Bosons at fillings 1/2, 3 and 10 of the lowest Landau level, with dipolar repulsion

Spinless bosons on the infinite plane are confined to the lowest Landau level, with ν particles per flux quantum. Lengths are in magnetic lengths. Parallel dipoles stand side by side in a frozen Gaussian transverse state with oscillator length 0.3. The net contact term is tuned to zero, and the rest falls as 1/r³. The pair potential is v(r) = (4/√π) ∫₀^∞ s² exp(−s²r²) ds/(1 + 0.18s²)^(3/2). We bound ε, the least interaction energy per particle less the uniform mean field, in this projected model.

Bounds are rounded outwards: lower ones and their terms down, and upper ones (the trial states' energies) up. Gaps and percentages come from the printed numbers.

The guiding centres Rⱼ have a structure factor s = ⟨|Σⱼ exp(ik·Rⱼ)|²⟩/N ≥ 0, averaged over angles and without the mean density's peak. Write x = k² and [f] = ∫s f exp(−x/2) dx. A particle has on average aₘ = 2ν − 2(−1)ᵐ + [Lₘ] ≥ 0 partners of relative angular momentum m, with Laguerre's Lₘ(x). The statistics make aₘ = 0 for odd m. With U = v̂/(4π), ε = ε₀ + [U]/2, where ε₀ = −½∫U exp(−x/2) dx = −0.8795, rounded down. Since s ≥ 0, any W ≤ U has [W] ≤ [U]. A certificate is a W whose moment the constraints bound from below. Interval arithmetic proves each inequality for all x > 0.

ν = 1/2.
W = 0.83L₀ + 0.06L₁ = 0.89 − 0.06x ≤ U

x | 0.5 | 1 | 2 | 4 | 7 | 10 | 15
U | 1.029 | 0.930 | 0.810 | 0.673 | 0.555 | 0.480 | 0.397
W | 0.860 | 0.830 | 0.770 | 0.650 | 0.470 | 0.290 | −0.010

So [W] = 1.54 − 1.78ν + 0.83a₀, and ε ≥ −0.8795 + 0.3250 = −0.5545.

ν = 3.
W = −0.101L₁ + 0.016L₃ = −0.085 + 0.053x + 0.048x²/2 − 0.016x³/6 ≤ U

x | 0.5 | 1 | 2 | 4 | 7.4 | 10 | 15
U | 1.029 | 0.930 | 0.810 | 0.673 | 0.543 | 0.480 | 0.397
W | −0.053 | −0.011 | 0.096 | 0.340 | 0.541 | 0.178 | −2.890

So [W] = 0.17 + 0.17ν, and ε ≥ −0.8795 + 0.3400 = −0.5395.

ν = 10. Use the same certificate.

So [W] = 0.17 + 0.17ν, and ε ≥ −0.8795 + 0.9350 = 0.0555.

From above, a condensate with one vortex in each cell of area 2π has ε = νΣU(G²) exp(−G²/2), over nonzero reciprocal vectors. The triangular lattice's first shells, of six each, have G² = 4π/√3 times 1, 3 and 4, where U = 0.5475, 0.3258 and 0.2753. The table sums all shells, unrounded.

State | ν = 1/2 | ν = 3 | ν = 10
triangular vortex lattice | 0.044 | 0.263 | 0.874
square vortex lattice | 0.052 | 0.310 | 1.032

Optimized lower bounds follow, first from the pair constraints up to a given m, and last with one group of them left out.

Constraints | ν = 1/2 | ν = 3 | ν = 10 | Time
s ≥ 0 alone | −0.880 | −0.880 | −0.880 | –
m ≤ 1 | −0.543 | −0.880 | −0.880 | 0.02 s
m ≤ 3 | −0.543 | −0.538 | 0.059 | 0.03 s
m ≤ 5 | −0.540 | −0.511 | 0.097 | 0.03 s
m ≤ 7 | −0.539 | −0.511 | 0.097 | 0.04 s
m ≤ 11 | −0.538 | −0.505 | 0.105 | 0.06 s
m ≤ 15 | −0.538 | −0.505 | 0.105 | 0.07 s
m ≤ 19 | −0.538 | −0.505 | 0.105 | 0.09 s
m ≤ 19 without the statistics' zeros | −0.543 | −0.880 | −0.880 | –
m ≤ 19 without aₘ ≥ 0 | −0.749 | −0.531 | 0.081 | –

With gaps relative to |ε₀|:
At ν = 1/2, −0.538 ≤ ε ≤ 0.044 (66%).
At ν = 3, −0.505 ≤ ε ≤ 0.263 (87%).
At ν = 10, 0.105 ≤ ε ≤ 0.874 (87%).

The first amplitudes at the relaxations' optima are uncertified, and 0 means under 0.0005.

m | 0 | 2 | 4 | 6
pseudopotential Vₘ | 0.982 | 0.0491 | 0.0167 | 0.00889
ν = 1/2: aₘ with pair constraints | 0 | 1.58 | 5.18 | 0
in the best trial state | 1.16 | 3.07 | 0 | 4.29
ν = 3: aₘ with pair constraints | 5.35 | 19.71 | 0 | 20.59
in the best trial state | 6.96 | 18.39 | 0 | 25.71
ν = 10: aₘ with pair constraints | 21.58 | 62.65 | 0 | 80.25
in the best trial state | 23.19 | 61.31 | 0 | 85.71